Weighted cluster bounds for the Hubbard model on a chain with four-rings and four sites per cell at n = 1

Spin-½ electrons move on an infinite one-dimensional lattice with sites A, B, C and D in each cell. Each cell's bonds, with the far end's cell offset in brackets, are of two types:
  α: A–C, B–D, A–C(1), B–D(1)
  β: C–D, C–D(1)
Coordination numbers are 2 for A and B, and 4 for C and D.

  H = −Σ_bonds t T_ij + Σ_sites (U/2) q_i²,

with T_ij = Σ_σ (c†_iσ c_jσ + h.c.) and q_i = n_i − 1. Here t = 1 and U = 8. There is n = 1 electron per site, and e is the ground-state energy per site. How well do clusters of 2 to 8 sites, and stars, bound e from below?

Bounds are rounded outwards (lower ones down, upper ones up), and levels are rounded down unless marked “about”. Unless stated otherwise, gaps and percentages come from the printed numbers.

Single bonds. Sharing each site's terms equally among its bonds writes H as a sum of two-site operators h.
  α, 4 per cell (1 = A, 2 = C): h = −T_12 + 2 q_1² + q_2². Its covalent and even ionic singlets form [[0, −2], [−2, 3]]. With N = 0 to 4 electrons the lowest levels are 3, 1.5 − 0.5√5 ≥ 0.3819, −1, 1.5 − 0.5√5 ≥ 0.3819 and 3.
  β, 2 per cell (1 = C, 2 = D): h = −T_12 + (q_1² + q_2²). Its covalent and even ionic singlets form [[0, −2], [−2, 2]]. The levels are 2, 0, 1 − √5 ≥ −1.2361, 0 and 2.
The minima add, so e ≥ [4 × (−1) + 2 × (−1.2361)]/4 ≥ −1.6181.

Stars. Give each site its own terms and half of each of its bonds. Its neighbours then enter through a single orbital 2, with hopping ½√(Σt²).
  A and B: Σt² = 2 × 1², so h = −√0.5 T_12 + 4 q_1², with lowest levels 4, 2 − 1.5√2 ≥ −0.1214, 2 − √6 ≥ −0.4495, 2 − 1.5√2 ≥ −0.1214 and 4 for N = 0 to 4.
  C and D: Σt² = 4 × 1², so h = −T_12 + 4 q_1², with lowest levels 4, 2 − √5 ≥ −0.2361, 2 − 2√2 ≥ −0.8285, 2 − √5 ≥ −0.2361 and 4 for N = 0 to 4.
So e ≥ [2 × (−0.4495) + 2 × (−0.8285)]/4 = −0.6390.

Upper bounds come from trial states. Uncorrelated sites, filled at random so as to minimize just the on-site terms, have energy 0. A Hartree–Fock state (local spins up to 0.47, hardly any net spin) gives e ≤ −0.3553. Matrix-product states of bond dimension 16, 40 and 100 give e ≤ −0.4036, −0.4159 and −0.4179. A gap is the distance from a lower bound to −0.4179, relative to the energy 0.4179 gained over the uncorrelated sites.

Anderson's clusters. Averaging a ground state over the lattice's symmetries keeps its energy and gives equivalent terms equal means. The equivalent sites are A ~ B and C ~ D. So if a cluster operator h has the same total coefficient, for each type of term, as one cell of H, then 4e = ⟨h⟩, which is at least the lowest level λ of h over all sectors of particle number and Sᶻ. Particle–hole symmetry makes a chemical potential unnecessary. A cluster's means refer to the lowest state of h, or to a mixture if there are several. The table gives the lower bound on e when each total is shared equally, and when the shares are optimized. Sites are named by position, so B1 is site B of cell 1.
row | sites | shape | bonds | largest sector | equal weights | optimized | gap | seconds
(a) | A0 C0 D1 | path | 1α 1β | 9 | −1.1256 | −0.9825 | 135% | <0.1
(b) | A0 C0 C1 D1 | 4-ring | 2α 2β | 36 | −0.6749 | −0.6689 | 60% | <0.1
(c) | A0 B0 C0 D0 D1 | 4-ring, one dangling site | 3α 2β | 100 | −0.6882 | −0.6053 | 45% | 0.1
(d) | A0 A1 C1 D1 D2 | star | 2α 2β | 100 | −0.8029 | −0.5824 | 39% | <0.1
(e) | A0 B0 C0 D0 C1 D1 | two 4-rings | 4α 3β | 400 | −0.5969 | −0.5778 | 38% | 0.2
(f) | A0 B0 C0 B1 C1 D1 | 4-ring, two dangling sites | 4α 2β | 400 | −0.6204 | −0.5318 | 27% | 0.2
(g) | A0 B0 C0 D0 B1 C1 D1 | two 4-rings, one dangling site | 5α 3β | 1225 | −0.5856 | −0.4988 | 19% | 2
(h) | A0 B0 C0 D0 B1 C1 D1 D2 | three 4-rings | 6α 4β | 4900 | −0.5486 | −0.4715 | 13% | 11
(i) | A0 B0 C0 A1 B1 C1 D1 D2 | two 4-rings, two dangling sites | 6α 3β | 4900 | −0.5806 | −0.4807 | 15% | 8
With equal weights (c) and (d) each lose to some smaller cluster. Optimized, (f) with 6 sites beats every equal-weight row. At equal size, optimized (d) beats (c) and (f) beats (e) despite having fewer bonds.

Number the sites as listed, from 1. Row (a) has bonds α 12, β 23. Its optimized weights round to
  h = −4 T_12 − 2 T_23 + 8 q_1² + 8.17 q_2² − 0.17 q_3².
With 0, 1, 2, … electrons the lowest levels are about 16.00, 3.75, −3.930, −3.930, −3.930, 3.75, 16.00. The proved minimum gives e ≥ −3.9304/4 = −0.9826. A separate certificate, not shown, has less rounded coefficients, and its own minimum over all particle numbers gives −0.9825.

Row (e) has bonds α 13 15 24 26, β 34 36 56. Its optimized weights round to
  h = −2.39(T_13 + T_26)/2 − 1.61(T_15 + T_24)/2 − 0.99(T_34 + T_56)/2 − 1.01 T_36 + 8(q_1² + q_2²)/2 + 6.86(q_3² + q_6²)/2 + 1.14(q_4² + q_5²)/2.
The levels are about 16.00, 10.40, 5.40, 1.68, −0.96, −1.70, −2.311, −1.70, −0.96, 1.68, 5.40, 10.40, 16.00. The proved minimum gives e ≥ −2.3112/4 = −0.5778.

Row (f) has bonds α 13 15 26 46, β 36 56. Its optimized weights round to
  h = −2.19(T_13 + T_15)/2 − 1.81(T_26 + T_46)/2 − 2(T_36 + T_56)/2 + 6.76 q_1² + 1.24(q_2² + q_4²)/2 + 1.27(q_3² + q_5²)/2 + 6.73 q_6².
The levels are about 16.00, 8.49, 1.53, −0.27, −1.23, −1.68, −2.127, −1.68, −1.23, −0.27, 1.53, 8.49, 16.00. The proved minimum gives e ≥ −2.1269/4 ≥ −0.5318.

Row (g) has bonds α 13 16 24 27 57, β 34 37 67. In its certificate, h is the sum over rows of the coefficient times the average of the operators.
operators | equal share | mean at equal shares (uncertified) | optimized coefficient, rounded
T_ij on α bonds, total −4:
  T_13 | 1/5 | 0.74 | −0.44
  T_16 | 1/5 | 0.84 | −0.4
  T_24 | 1/5 | 0.88 | −0.64
  T_27 | 1/5 | 0.58 | −1.6
  T_57 | 1/5 | 0.89 | −0.92
T_ij on β bonds, total −2:
  T_34 | 1/3 | 0.63 | −0.18
  T_37 | 1/3 | 0.38 | −1
  T_67 | 1/3 | 0.52 | −0.82
q_i² on A and B, total 8:
  q_1² | 1/3 | 0.12 | 2.22
  q_2² | 1/3 | 0.11 | 5.03
  q_5² | 1/3 | 0.07 | 0.75
q_i² on C and D, total 8:
  q_3² | 1/4 | 0.12 | 0.75
  q_4² | 1/4 | 0.12 | 0.03
  q_6² | 1/4 | 0.10 | 0.41
  q_7² | 1/4 | 0.16 | 6.81
The levels are about 16.00, 7.97, 2.83, 0.42, −0.69, −1.40, −1.82, −1.995, −1.82, −1.40, −0.69, 0.42, 2.83, 7.97, 16.00. The proved minimum gives e ≥ −1.9951/4 ≥ −0.4988. Equal weights let ⟨T_57⟩ exceed ⟨T_27⟩ by 0.31, and the optimum brings both to about 0.68.

Reweighting (g) gains 0.0868, or 52% of its gap at equal weights. By the unrounded bounds of separate runs, reweighting only q_i² gives 32% of that gain and only T_ij gives 10%.

The gap 0.0809 of (g) splits among the terms of H by the difference of their uncertified means:
term | coefficient per site | mean in the bound | in the best trial state | part of the gap
T_ij on α bonds | −1 | 0.6842 | 0.5620 | 0.122
T_ij on β bonds | −0.5 | 0.5192 | 0.4162 | 0.052
q_i² on A and B | 2 | 0.0902 | 0.0678 | −0.045
q_i² on C and D | 2 | 0.1324 | 0.1082 | −0.048

Result: −0.4715 ≤ e ≤ −0.4179, a gap of 13%. The lower bound comes from row (h), by a separate certificate that is not shown. The best mean-field energy found, −0.3553, is too high by 0.0626 to 0.1162.